Stability against breakup of charges (+1, +2, −1, −1) of masses (1.5, 1, 1, 1) in a plane

Four point charges move in a continuous plane, with H = Σ pᵢ²/2mᵢ + Σᵢ<ⱼ qᵢqⱼ/rᵢⱼ and ħ = 1. Particles 1 to 4 have charges +1, +2, −1, −1 and masses 1.5, 1, 1, 1. E is the bottom of the spectrum, at zero total momentum, with identical particles symmetric in space. Labels such as 13 name groups of particles. Is there a bound state, and by how much?

All bounds are rounded outwards (lower ones down, upper ones up), with T and the required −V rounded up. Percentages come from the printed numbers and, except the first trial function's, are rounded down.

By the HVZ theorem the continuum starts at the lowest breakup into two fragments. A trial energy proves binding only against lower bounds on those. A fragment with no attraction counts as 0, and a pair with attraction −g/r and ν = 1/mᵢ + 1/mⱼ has −2g²/ν. Triples are bounded below by a verified local energy (Barta) or by their pairs. Upper bounds come from Gaussians or from their own breakups. Rounded outwards:
13, 14: g = 1, ν = 5/3, energy −1.2
23, 24: g = 2, ν = 2, energy −4
123, 124: [−4.0064, −4.0000], not shown to be below its pair 23
134: [−1.3510, −1.3397], at least 11% below its pair 13
234: [−6.0567, −6.0335], at least 50% below its pair 23

The breakups, up to symmetry, are:
fragments | their charges | energy
234 + 1 | 0, +1 | [−6.0567, −6.0335]
13 + 24 | 0, +1 | −5.2
123 + 4 | +2, −1 | [−4.0064, −4.0000]
134 + 2 | −1, +2 | [−1.3510, −1.3397]
12 + 34 | +3, −2 | 0
The lowest is 234 + 1.

A first trial function is exp(−Σ aᵢⱼrᵢⱼ²), with a₁₃ = a₁₄ = 0.0038, a₂₃ = a₂₄ = 1.1 and the rest zero. Its kinetic energy is Σaν ≈ (2 × 0.0038 × 5/3 + 2 × 1.1 × 2) ≈ 4.41. Each ⟨1/r⟩ is √(2π/Ω), where Ω is the pair's resistance in a network of conductances aᵢⱼ: Ω₁₂ = 132.0, Ω₁₃ = Ω₁₄ = 132.0, Ω₂₃ = Ω₂₄ = 0.9075, Ω₃₄ = 1.812. The potential energy is 2 × 0.2182 − 2 × 0.2182 − 4 × 2.631 + 1.862 ≈ −8.66. The total, about −4.25, is 30% short of −6.0567.

Sums of such Gaussians, symmetrized and with every aᵢⱼ locally optimized as a random search adds terms, under a growing cap on their widths, give in ball arithmetic the upper bounds U. Margins are relative, and rounded down.
Gaussians | U | margin below −6.0567 | below −6.0335 (no proof) | seconds
1 | −4.97 | −18.0% | −17.7% | 0.04
3 | −5.89 | −2.76% | −2.38% | 0.2
8 | −6.02 | −0.606% | −0.224% | 0.4
20 | −6.1290 | 1.19% | 1.58% | 0.8
60 | −6.1485 | 1.51% | 1.90% | 2.4
200 | −6.1503 | 1.54% | 1.93% | 11

U first passes −6.0567 with 20 Gaussians. The system is bound, by at least 0.0936. A separate splitting of H into triples gives E ≥ −6.694, so the binding energy is at most 0.661.

In the last trial state (⟨1/r⟩ is rounded so as to raise the energy, and ⟨r⟩ is uncertified):
pairs | qᵢqⱼ | ⟨1/r⟩ | ⟨r⟩ | ⟨r⟩ of the pair alone
12 | +2 | 0.90666 | 1.74 | –
13, 14 | −1 | 1.2506 | 1.64 | 0.833
23, 24 | −2 | 3.3666 | 0.634 | 0.500
34 | +1 | 1.8538 | 0.882 | –
Its potential energy is thus V ≤ −12.300, and its kinetic energy is found to be T ≤ 0.33219/m₁ + 2.6996/m₂ + 1.6148/m₃ + 1.6148/m₄. For other masses the same state, best dilated, gives E ≤ −V²/(4T). That proves binding if it's below each breakup whose fragments don't have opposite charges, since a 1/r tail binds any that do. For a fragment of three or more, lighter particles keep the lower bound, and ones f times as heavy at worst multiply it by f. For example:
change | T | E ≤ | those breakups ≥ | verdict
m₁ × 0.8 | 6.2061 | −6.094 | −6.057 (1 + 234) | bound
m₁ × 1.25 | 6.1064 | −6.193 | −6.057 (1 + 234) | bound
m₂ × 0.8 | 6.8256 | −5.541 | −6.057 (1 + 234) | undecided
m₂ × 1.25 | 5.6108 | −6.741 | −7.571 (1 + 234) | undecided
m₃ × 0.8 | 6.5544 | −5.770 | −6.057 (1 + 234) | undecided
m₃ × 1.25 | 5.8277 | −6.490 | −7.571 (1 + 234) | undecided
m₃ and m₄ × 0.8 | 6.9581 | −5.435 | −6.057 (1 + 234) | undecided
m₃ and m₄ × 1.25 | 5.5048 | −6.870 | −7.571 (1 + 234) | undecided
At the original masses it's enough that −V ≥ 12.208 > √(4 × 6.1507 × 6.0567). The repulsions add up to at most 3.668 and can only raise thresholds, so they could all be 2.5% stronger.